Two-sided bounds on the ionization energies of trans-HOPO

HOPO is a chain H–O–P–O′ with dihedral angle τ (0° is cis), with z pointing from O to P and H in the yz plane on the +y side. It has O–H = 0.97 Å, O–P = 1.65 Å, O′–P = 1.48 Å, ∠HOP = 112°, ∠O′PO = 108° and τ = 180°. Ĥ is the Coulomb Hamiltonian of 18 electrons (14 more are frozen) in 11 orbitals: 7a′² 8a′² 9a′² 10a′² 11a′² 2a″² 12a′² 3a″² 13a′² of Hartree–Fock (RHF) in cc-pVDZ, and the lowest 2 of the 4 virtual combinations closest to the STO-3G space. Its rounded integrals define a finite-basis problem, not the continuum one. Energies are in eV, with totals counted from E(RHF) = −491.061 Eh. The Fock levels are 7a′ −38.19 (66% on O), 8a′ −36.02 (69% on O′), 9a′ −21.93 (43% on O), 10a′ −18.51 (49% on O), 11a′ −16.62 (46% on O′), 2a″ −15.84 (71% on O), 12a′ −14.18 (71% on O′), 3a″ −13.13 (66% on O′), 13a′ −11.54 (45% on P), 4a″ 3.90 (70% on P) and 14a′ 10.37 (58% on P). Percentages are uncertified weights of orbitals on atoms and, below, of vectors in excitations i → a of the RHF determinant (only the largest are listed).

ψ is the lowest of 642 ¹A′ states (in Cs). Bound the vertical ionization energies I₁ ≤ I₂ ≤ …, counted within each symmetry, to ²A′ and ²A″ states of HOPO⁺ in the same orbitals, with trial spaces of up to n + 1 holes and n particles (1h, 2h1p, …) and sharp floors under higher levels. Bounds are rounded outwards. Widths are taken from the printed bounds; other table entries, intermediate steps and diagnostics use unrounded values.

As exceptions, the intervals for I + ε and comparisons between bounds come from the printed numbers. In the tables, the Ritz value θ₁ is an upper bound, and so is rounded up.

A converged Temple bound fixes ψ's energy at −1.3563. Counted from there, Ritz values θ_j are upper bounds on I_j. Let W be the Gram matrix of their residuals, with W₁₁ = σ₁². Let β_m be level m + 1, rounded down after an untimed diagonalization and proved by a Cholesky factorization, so that I_(m+1) ≥ β_m. If θ_m < β_m, the eigenvalues of the m×m matrix θ_j δ_jk − W_jk/√((β_m − θ_j)(β_m − θ_k)) are lower bounds on I₁ to I_m (Lehmann; Temple for m = 1).

²A′ has 2760 states, beginning with 90% 13a′ hole, 84% 12a′ hole, 79% 11a′ hole and 62% 10a′ hole, and β₁ = 12.57, β₂ = 14.66 and β₃ = 16.36. The bare 13a′ hole has θ = 11.541 + 1.356, and 42% of its variance is from 2h1p terms; its largest part is 11% 3a″² 13a′ → 4a″². At 3h2p, θ₁ = 10.615, θ₂ = 12.664, W₁₁ = 4.585, W₂₂ = 4.989 and |W₁₂| = 0.3096. Temple gives I₁ ≥ 10.615 − 4.585/(12.57 − 10.615) ≈ 8.26. For m = 2 the diagonal is 10.615 − 4.585/4.045 = 9.48 and 12.664 − 4.989/1.996 = 10.16, and the coupling 0.3096/√(4.045×1.996) = 0.109, so I₁ ≥ 9.46 and I₂ ≥ 10.18.
space | size | ms | θ₁ | σ₁ | I₁ ≥ (m = 1) | I₁ ≥ (m = 2) | I₁ ≥ (m = 3) | I₂ without β₁ | I₃ without β₂
1h | 7 | 40 | 12.90 | 8.43 | – | – | – | ≤ 15.54 | ≤ 17.98
2h1p | 88 | 36 | 11.66 | 6.36 | −32.41 | −27.70 | −60.37 | [−1.51, 13.70] | [3.41, 15.84]
3h2p | 610 | 79 | 10.62 | 2.14 | 8.26 | 9.46 | 9.81 | [11.00, 12.67] | [11.31, 14.78]
4h3p | 1780 | 1800 | 10.55 | 0.783 | 10.24 | 10.39 | 10.44 | [12.42, 12.59] | [14.25, 14.68]
At 3h2p, m = 3 is 2.9 times as tight as Temple.

²A″ has 2685 states, beginning with 88% 3a″ hole, 82% 2a″ hole, 66% 13a′² → 4a″ and 65% 12a′ 13a′ → 4a″, and β₁ = 14.17, β₂ = 15.56 and β₃ = 17.51. The bare 3a″ hole has θ = 13.129 + 1.356, and 49% of its variance is from 2h1p terms; its largest part is 10% 3a″² → 4a″. At 3h2p, Temple gives I₁ ≥ 12.091 − 2.074²/(14.17 − 12.091) ≈ 10.02.
space | size | ms | θ₁ | σ₁ | I₁ ≥ (m = 1) | I₁ ≥ (m = 2) | I₁ ≥ (m = 3) | I₂ without β₁
1h | 2 | 22 | 14.49 | 8.31 | – | – | – | ≤ 17.20
2h1p | 83 | 36 | 12.99 | 6.00 | −17.45 | −293 | −131 | [−0.98, 15.43]
3h2p | 605 | 82 | 12.10 | 2.07 | 10.02 | 10.01 | 5.58 | [11.27, 14.28]
4h3p | 1775 | 1600 | 12.024 | 0.691 | 11.800 | 11.887 | 11.936 | [14.01, 14.19]
At 4h3p, m = 3 is 2.5 times as tight as Temple. At 3h2p, m = 3 is 3.1 times looser than Temple.

The best bounds, including those from β, compare with Koopmans' theorem (ε is the Fock level, as rounded) as follows, for the distinct tabulated levels enclosed to within 2 eV:
state | largest part | I | width/I | Koopmans' −ε | I + ε
1 ²A′ | 90% 13a′ hole | [10.44, 10.55] | 1.0% | 11.54 | [−1.10, −0.99]
1 ²A″ | 88% 3a″ hole | [11.936, 12.024] | 0.73% | 13.13 | [−1.194, −1.106]
2 ²A′ | 84% 12a′ hole | [12.57, 12.59] | 0.16% | 14.18 | [−1.61, −1.59]
2 ²A″ | 82% 2a″ hole | [14.17, 14.19] | 0.14% | 15.84 | [−1.67, −1.65]
3 ²A′ | 79% 11a′ hole | [14.66, 14.68] | 0.14% | 16.62 | [−1.96, −1.94]